Blume–Capel model on the diamond lattice, with J₁, J₂, J₃, J₄, h and D

The infinite diamond lattice has sites (0,0,0), (1,1,1), repeated with periods (2,2,0), (2,0,2) and (0,2,2), with metric R² = x² + y² + z². Each site has a spin S = 0 or ±1, and H = Σ J SᵢSⱼ + Σ D Sᵢ² − Σ h Sᵢ, counting each pair once, with couplings labelled by symmetry class.

class | R² | example | pairs per site
1 | 3 | (0,0,0) to (1,1,1) | 2
2 | 8 | (0,0,0) to (2,2,0) | 6
3 | 11 | (0,0,0) to (−3,1,1) | 6
4 | 16 | (0,0,0) to (4,0,0) | 3

Bound the ground-state energy per site, E₀, for (J₁, J₂, J₃, J₄, h, D) = (8, 3, −1, −1, 38, 3), (−4, 2, 1, −2, 12, 6), (12, 8, −3, 7, 147, 31) and (10, 3, −1, 1, 80, 13).

With spatial averages M = ⟨S⟩, Q = ⟨S²⟩ and C = ⟨SᵢSⱼ⟩, the energy per site is E = 2J₁C₁ + 6J₂C₂ + 6J₃C₃ + 3J₄C₄ − hM + DQ. An inequality that holds in every state of a small cluster can be averaged over all the cluster's symmetry images. That makes it a linear constraint on these moments in any configuration, periodic or not. Below, a, b, c, … are the values on a cluster's sites, in order, and brackets give the classes of their pairs. Each step adds a constraint that the last optimum violates, and minimizes E again. The steps were picked from a wider search, with the final certificate known.

For (8, 3, −1, −1, 38, 3), E = −38M + 3Q + 16C₁ + 18C₂ − 6C₃ − 3C₄. Term by term, E ≥ −81 at the moments (M, Q, C₁, C₂, C₃, C₄) = (1, 0, −1, −1, 1, 1).
On the site a (0,0,0), the integer N = a has ⟨N⟩ = M and ⟨N²⟩ = Q, so N(N−1) ≥ 0 gives L₁ = −M + Q ≥ 0. It was −1 at the last optimum; now linear programming gives E ≥ −78 at (1, 1, −1, −1, 1, 1).
On (0,0,0), (2,2,0) [in class 2], (a+b−1)(a+b−2) ≥ 0 gives L₂ = 1 − 3M + Q + C₂ ≥ 0. It was −2; now E ≥ −158/3 at (1/3, 1, −1, −1, 1, 1).
On (0,0,0), (1,1,1) [in class 1], (a+b)(a+b−1) ≥ 0 gives L₃ = −M + Q + C₁ ≥ 0. It was −1/3; now E ≥ −142/3 at (1/3, 1, −2/3, −1, 1, 1).
On the sites of L₂, (a+b)(a+b−1) ≥ 0 gives L₄ = −M + Q + C₂ ≥ 0. It was −1/3; now E ≥ −42 at (1/2, 1, −1/2, −1/2, 1, 1).
On the sites of L₂, −a − b + ab ≥ −1 in all 3² states, so L₅ = 1 − 2M + C₂ ≥ 0. It was −1/2; now E ≥ −40 at (0, 1, −1, −1, 1, 1).
On the 4-site cluster a (1,−1,−1), b (0,0,0), c (4,0,0), d (1,1,1), add these lines, whose means follow the arrows:
  c − (a + b + d) → −2M
  ab + bd → 2C₁
  ad → C₂
  −(ac + cd) → −2C₃
  −bc → −C₄
Over 3⁴ states the least sum is −2, so L₆ = 2 − 2M + 2C₁ + C₂ − 2C₃ − C₄ ≥ 0. It was −4; now E ≥ −28 at (0, 1, −1, −1, 0, −1).
On the centred tetrahedron a (0,0,0), b (2,2,0), c (1,1,1), d (2,0,2), e (0,2,2) [ac, bc, cd, ce in class 1; ab, ad, ae, bd, be, de in 2], N = a+b+c+d+e has ⟨N⟩ = 5M and ⟨N²⟩ = 5Q + 8C₁ + 12C₂, so (N−2)(N−3) ≥ 0 gives L₇ = 6 − 25M + 5Q + 8C₁ + 12C₂ ≥ 0. It was −9; now E ≥ −35/2 at (1, 1, 1/4, 1, 1, −1/2).
On the sites of L₃, −a − b + ab ≥ −1 in all 3² states, so L₈ = 1 − 2M + C₁ ≥ 0. It was −3/4; now E ≥ −86/5 at (3/5, 1, 1/5, 1/5, 1, −3/5).
The certificate is E + 86/5 = (3/5)L₅ + 3L₆ + (6/5)L₇ + (2/5)L₈ + 3(1 − Q), in which no term is negative. From above, a search of periodic cells suggests S = −1 where 2x + z ≡ 0 mod 5; otherwise S = +1 (10-site cell). Per cell SᵢSⱼ sums to 4 over 20, 12 over 60, 28 over 60 and 14 over 30 pairs, and the moments are (3/5, 1, 1/5, 1/5, 7/15, 7/15), so E₀ = −86/5.
Relative to the ordering energy (a uniformly random configuration’s energy minus this one’s), 2 + 86/5 = 96/5, the gap went 332%, 317%, 185%, 157%, 129%, 119%, 56%, 1.6%, 0, and dropping one constraint reopens it to 0.69% (L₅), 48% (L₆), 56% (L₇) or 1.6% (L₈). The simpler choice of S = −1 at (0,0,0), (3,1,3); otherwise S = +1, with periods (4,0,0), (0,4,0), (0,0,4) (8-site cell) has moments (1/2, 1, 1/4, 0, 1/4, 1), so the certificate's nonzero terms are L₇ = 1/2 and L₈ = 1/4, and it lies (6/5)·(1/2) + (2/5)·(1/4) = 7/10 above the lower bound.

For (−4, 2, 1, −2, 12, 6), E = −12M + 6Q − 8C₁ + 12C₂ + 6C₃ − 6C₄. With L₁ to L₈, E ≥ −26 at (0, 1, 1, −1, −1, 1).
On the sites of L₆, add:
  2b − (a + d) − 2c → −2M
  2(b² + c²) → 4Q
  −2(ab + bd) → −4C₁
  ad → C₂
  2(ac + cd) → 4C₃
  −4bc → −4C₄
Over 3⁴ states the least sum is −1, so L₉ = 1 − 2M + 4Q − 4C₁ + C₂ + 4C₃ − 4C₄ ≥ 0. It was −8; now E ≥ −14 at (0, 1, 1, −1, −1, −1).
On the regular tetrahedron a (0,0,0), b (2,2,0), c (2,0,2), d (0,2,2), add:
  −(a + b + c + d) → −4M
  ab + ac + ad + bc + bd + cd → 6C₂
Over 3⁴ states the least sum is −2, so L₁₀ = 1 − 2M + 3C₂ ≥ 0. It was −2; now E ≥ −8 at (1/2, 1/2, 1, 0, −1/2, −1).
On (0,0,0), (−3,1,1) [in class 3], (a+b)(a+b−1) ≥ 0 gives L₁₁ = −M + Q + C₃ ≥ 0. It was −1/2, but (1/2, 1/2, 1, 0, 0, −1/2) still reaches −8.
On the centred tetrahedron a (0,0,0), b (2,2,0), c (1,1,1), d (2,0,2), e (0,2,2), add:
  2c − 2(a + b + d + e) → −6M
  −(ac + bc + cd + ce) → −4C₁
  ab + ad + ae + bd + be + de → 6C₂
Over 3⁵ states the least sum is −4, so L₁₂ = 2 − 3M − 2C₁ + 3C₂ ≥ 0. It was −3/2; now E ≥ −13/2 at (1/2, 9/10, 1/4, 0, −2/5, 1/4).
The certificate is E + 13/2 = (3/4)L₅ + (3/2)L₉ + (9/4)L₁₀ + L₁₂. Take S = −1 at (0,0,0), (3,1,3); otherwise S = +1, with periods (4,0,0), (0,4,0), (0,0,4) (8-site cell). Per cell SᵢSⱼ sums to 4 over 16, 0 over 48, 12 over 48 and 24 over 24 pairs, and the moments are (1/2, 1, 1/4, 0, 1/4, 1), so E₀ = −13/2.
Relative to the ordering energy, 4 + 13/2 = 21/2, the gap went 186%, 71%, 14%, 14%, 0, and dropping one constraint reopens it to 0.23% (L₅), 129% (L₉), 35% (L₁₀) or 14% (L₁₂). The simpler choice of S = +1 where y ≡ 0, 1 mod 4; otherwise S = 0 (4-site cell) has moments (1/2, 1/2, 1/4, 1/6, 1/4, 1/2), so the certificate's nonzero terms are L₅ = 1/6, L₉ = 1/6, L₁₀ = 1/2 and L₁₂ = 1/2, and it lies (3/4)·(1/6) + (3/2)·(1/6) + (9/4)·(1/2) + 1/2 = 2 above the lower bound.

For (12, 8, −3, 7, 147, 31), E = −147M + 31Q + 24C₁ + 48C₂ − 18C₃ + 21C₄. With L₁ to L₁₂, E ≥ −457/5 at (7/10, 7/10, 2/5, 2/5, 1, −1).
On (0,0,0), (4,0,0) [in class 4], −a − b + ab ≥ −1 in all 3² states, so L₁₃ = 1 − 2M + C₄ ≥ 0. It was −7/5; now E ≥ −1001/16 at (7/16, 7/16, 11/32, 0, 31/32, −1/8).
On the tetrahedron a (3,1,−1), b (2,−2,0), c (0,0,0), d (2,0,2) [bc, bd, cd in 2; ab, ac, ad in 3], N = b+c+d−a has ⟨N⟩ = 2M and ⟨N²⟩ = 4Q + 6C₂ − 6C₃, so (N−1)(N−2) ≥ 0 gives L₁₄ = 1 − 3M + 2Q + 3C₂ − 3C₃ ≥ 0. It was −75/32; now E ≥ −53 at (7/10, 7/10, 2/5, 2/5, 1/2, 2/5).
On the sites of L₇, N = a+b+c+d+e has ⟨N⟩ = 5M and ⟨N²⟩ = 5Q + 8C₁ + 12C₂, so (N−3)(N−4) ≥ 0 gives L₁₅ = 12 − 35M + 5Q + 8C₁ + 12C₂ ≥ 0. It was −1; now E ≥ −52 at (3/5, 3/5, 1/5, 11/30, 1/2, 1/5).
On the tetrahedron a (0,0,0), b (2,2,0), c (3,−1,1), d (1,1,1) [ad, bd in 1; ab, cd in 2; ac, bc in 3], N = a+b−c+d has ⟨N⟩ = 2M and ⟨N²⟩ = 4Q + 4C₁ − 4C₃, so (N−1)(N−2) ≥ 0 gives L₁₆ = 1 − 3M + 2Q + 2C₁ − 2C₃ ≥ 0. It was −1/5; now E ≥ −1294/25 at (3/5, 3/5, 13/50, 49/150, 23/50, 1/5).
On the regular octahedron a (2,0,−2), b (2,−2,0), c (0,0,0), d (4,0,0), e (2,2,0), f (2,0,2) [ab, ac, ad, ae, bc, bd, bf, ce, cf, de, df, ef in 2; af, be, cd in 4], N = a+b+c+d+e+f has ⟨N⟩ = 6M and ⟨N²⟩ = 6Q + 24C₂ + 6C₄, so (N−3)(N−4) ≥ 0 gives L₁₇ = 2 − 7M + Q + 4C₂ + C₄ ≥ 0. It was −7/75; now E ≥ −1327/26 at (17/26, 17/26, 9/26, 21/52, 27/52, 4/13).
The certificate is E + 1327/26 = (15/26)L₁ + (345/26)L₁₃ + (14/13)L₁₄ + (15/13)L₁₅ + (96/13)L₁₆ + (201/26)L₁₇. Take S = 0 where 3x + 5y − z ≡ 0, 3, 8, 19 mod 24; otherwise S = +1 (12-site cell). Per cell SᵢSⱼ sums to 9 over 24, 30 over 72, 37 over 72 and 12 over 36 pairs, and the moments are (2/3, 2/3, 3/8, 5/12, 37/72, 1/3), so −1327/26 ≤ E₀ ≤ −607/12. The gap, (14/13)·(1/24) + (96/13)·(1/18) = 71/156, comes from L₁₄ = 1/24 and L₁₆ = 1/18. The search did not close it.
Relative to the ordering energy, 62/3 + 607/12 = 285/4, the gap went 57%, 17%, 3.4%, 2.0%, 1.7%, 0.64%, and dropping one constraint widens it to 0.71% (L₁), 24% (L₁₃), 1.1% (L₁₄), 1.3% (L₁₅), 2.0% (L₁₆) or 1.7% (L₁₇). The simpler choice of S = +1 where x + y − z ≡ 0, 5 mod 8; otherwise S = 0 (4-site cell) has moments (1/2, 1/2, 1/8, 1/4, 3/8, 0), so the certificate's nonzero terms are L₁₄ = 1/8 and L₁₅ = 1, and it lies (14/13)·(1/8) + (15/13)·1 = 67/52 above the lower bound.

For (10, 3, −1, 1, 80, 13), E = −80M + 13Q + 20C₁ + 18C₂ − 6C₃ + 3C₄. With L₁ to L₁₇, E ≥ −33 at (4/5, 4/5, 3/5, 3/5, 2/3, 3/5).
On the sites of L₁₇, N = a+b+c+d+e+f has ⟨N⟩ = 6M and ⟨N²⟩ = 6Q + 24C₂ + 6C₄, so (N−4)(N−5) ≥ 0 gives L₁₈ = 10 − 27M + 3Q + 12C₂ + 3C₄ ≥ 0. It was −1/5; now E ≥ −197/6 at (5/6, 5/6, 2/3, 2/3, 13/18, 2/3).
The certificate is E + 197/6 = (13/2)L₁ + 2L₅ + 20L₈ + (1/2)L₁₃ + 2L₁₄ + (5/6)L₁₈. Take S = 0 where 3x + 5y − z ≡ 0, 11 mod 24; otherwise S = +1 (12-site cell). Per cell SᵢSⱼ sums to 16 over 24, 48 over 72, 52 over 72 and 24 over 36 pairs, which matches the optimum, so E₀ = −197/6.
Relative to the ordering energy, 26/3 + 197/6 = 83/2, the gap went 0.40%, 0, and dropping one constraint reopens it to 0.28% (L₁), 6.4% (L₈), 0.40% (L₁₃), 0.40% (L₁₄) or 0.40% (L₁₈). Dropping just L₅ costs nothing. For general couplings the multipliers are (h + D − 4J₁ − 12J₂ − 2J₃ − 6J₄)/2 on L₁, 2h − 8J₁ − 18J₂ − 14J₃ − 12J₄ − 2D on L₅, 2J₁ on L₈, (h − 4J₁ − 12J₂ − 10J₃ − D)/2 on L₁₃, −2J₃ on L₁₄ and (4J₁ + 12J₂ + 10J₃ + 6J₄ − h + D)/6 on L₁₈. Varying J₄ alone, the proof holds for 1/6 ≤ J₄ ≤ 7/6. Below 1/6 the structure is beaten by S = +1 everywhere, with moments (1, 1, 1, 1, 1, 1). Above 7/6 it is beaten by S = 0 at (0,0,0), (1,5,1); otherwise S = +1, with periods (2,0,2), (2,4,−2), (−2,4,2) (8-site cell), with moments (3/4, 3/4, 1/2, 13/24, 5/8, 1/2).

The searches whose results were kept took 1 s.